Thermal correlation of the spin-½ Ising antiferromagnet in a tilted field on the CdSO₄ net with two types of bond at T = 4

The infinite CdSO₄ net has sites A and B in each cell (x,y,z). With a bare letter meaning cell 0, the bonds of type 1 are the translates of A–B and A–B(0,0,−1); those of type 2 are the translates of A–A(0,1,0) and B–B(1,0,0). Each site has Pauli matrices X, Y, Z, and H is the sum of ZᵢZⱼ over bonds of type 1, (1/4) ZᵢZⱼ over bonds of type 2 and −2 Xᵢ − Zᵢ over sites. Bound ⟨Z₁Z₂⟩, where spin 1 is on A and spin 2 is on B, in any equilibrium state at temperature T = 4 that has all of H's symmetries.

Bounds are rounded outwards (lower ones down, upper ones up), unless marked "about". Gaps come from the printed numbers.

In equilibrium no local operator a can lower the free energy, which gives the energy–entropy balance ⟨a†[H,a]⟩/T ≥ ⟨a†a⟩ ln(⟨a†a⟩/⟨aa†⟩). The right side is convex, and so at least its tangent (1 + t)⟨a†a⟩ − c⟨aa†⟩ whenever c ≥ eᵗ.

Number the nearby sites 3 = B(0,0,−1), 4 = A(0,1,0), 5 = A(0,−1,0), 6 = A(0,0,1), 7 = B(1,0,0), 8 = B(−1,0,0). Then [H, X₁] = 2iY₁Z₂ + 2iY₁Z₃ + (1/2)iY₁Z₄ + (1/2)iY₁Z₅ − 2iY₁ and [H, Z₁] = 4iY₁, and so on. Symmetry, with complex conjugation, reduces the averages needed below to m₁ = ⟨Z₁Z₂⟩, m₂ = ⟨X₁X₂⟩, m₃ = ⟨X₁⟩, m₄ = ⟨Z₁⟩, m₅ = ⟨X₁Z₂⟩, m₆ = ⟨Y₁Y₂⟩, m₇ = ⟨Z₁Z₄⟩, m₈ = ⟨X₁Z₂Z₃⟩, m₉ = ⟨X₁Z₂Z₄⟩, m₁₀ = ⟨Z₂Z₃⟩ and m₁₁ = ⟨Z₂Z₄⟩. Each inequality is scaled to whole numbers.

For a lower bound:
a = X₂ + X₁ − Z₁Z₂ has ⟨a†a⟩ = 3 + 2m₂, ⟨aa†⟩ = 3 + 2m₂ and ⟨a†[H,a]⟩ = 4m₃ + 4m₄ + 4m₅ − 4m₆ − 2m₇ − 4m₈ − 2m₉, and with t = 0, c = 1 gives 2m₃ + 2m₄ + 2m₅ − 2m₆ − m₇ − 2m₈ − m₉ ≥ 0.
a = X₂ − X₁ − iY₁Z₂ + iZ₁Y₂ has ⟨a†a⟩ = 4 − 4m₁ − 4m₂ − 4m₆, ⟨aa†⟩ = 4 + 4m₁ − 4m₂ + 4m₆ and ⟨a†[H,a]⟩ = 8 − 16m₁ − 8m₂ − 8m₆ − 4m₇ + 8m₁₀ + 4m₁₁, and with t = 3/2, c = 9/2 gives 10 + 24m₁ − 10m₂ + 26m₆ − m₇ + 2m₁₀ + m₁₁ ≥ 0.
a = −iY₂ − Z₂ + X₁Z₂ + iY₁ has ⟨a†a⟩ = 4 − 2m₁ − 2m₂ − 2m₆, ⟨aa†⟩ = 4 + 2m₁ + 2m₂ − 4m₃ − 2m₆ and ⟨a†[H,a]⟩ = 12 − 16m₁ − 12m₂ + 6m₃ + 2m₄ + 2m₅ − 8m₆ − 3m₇ − 2m₈ − m₉ + 4m₁₀ + 2m₁₁, and with t = 3/2, c = 9/2 gives 44 + 40m₁ + 44m₂ − 66m₃ + 2m₄ + 2m₅ − 24m₆ − 3m₇ − 2m₈ − m₉ + 4m₁₀ + 2m₁₁ ≥ 0.
The positive operator (1 − Z₄)(1 − Z₁) gives 1 − 2m₄ + m₇ ≥ 0.
Stationarity, ⟨[H, Y₁Z₂]⟩ = 0, gives 4m₁ + 2m₃ − 2m₅ − 4m₆ + 2m₈ + m₉ = 0.
Added with weights 47, 14, 3, 50, 50, these make 322 + 656m₁ − 8m₂ − 4m₃ − 2m₆ − 20m₇ + 40m₁₀ + 20m₁₁ ≥ 0. As no m exceeds 1 in size, m₁ ≥ −26/41, about −0.634.

For an upper bound:
a = X₂ has ⟨a†a⟩ = 1, ⟨aa†⟩ = 1 and ⟨a†[H,a]⟩ = −4m₁ + 2m₄ − m₇, and with t = 0, c = 1 gives −4m₁ + 2m₄ − m₇ ≥ 0.
The positive operator (1 − Z₄)(1 − Z₁) gives 1 − 2m₄ + m₇ ≥ 0.
Added with weights 1, 1, these make 1 − 4m₁ ≥ 0. So m₁ ≤ 1/4.

Imposing this for every a on k connected sites, at 12 equally spaced t up to ±1.375, with stationarity and positive density matrices on k + 1 sites, is a semidefinite program. Gaps are relative to the size of the last interval's midpoint, −0.204.
k | shapes of k sites | unknown averages | m₁ ≥ | m₁ ≤ | gap | time
1 | 1 | 10 | −0.964 | 0.209 | 575% | 0.08 s
2 | 2 | 57 | −0.359 | −0.077 | 138% | 0.4 s
3 | 3 | 495 | −0.267 | −0.140 | 62% | 14 s

At k = 3, the range is [−0.732, 0.712] without the balance inequalities, [−0.502, −0.134] with only the negative t, [−0.272, −0.115] with only the positive t, and [−0.277, −0.134] with four t up to ±1.125. Leaving out stationarity gives [−0.299, −0.111]. At other temperatures, with the t spaced to suit, it is [−0.064, −0.054] at T = 16, [−0.131, −0.094] at T = 8, [−0.412, −0.161] at T = 2 and [−0.433, −0.153] at T = 1.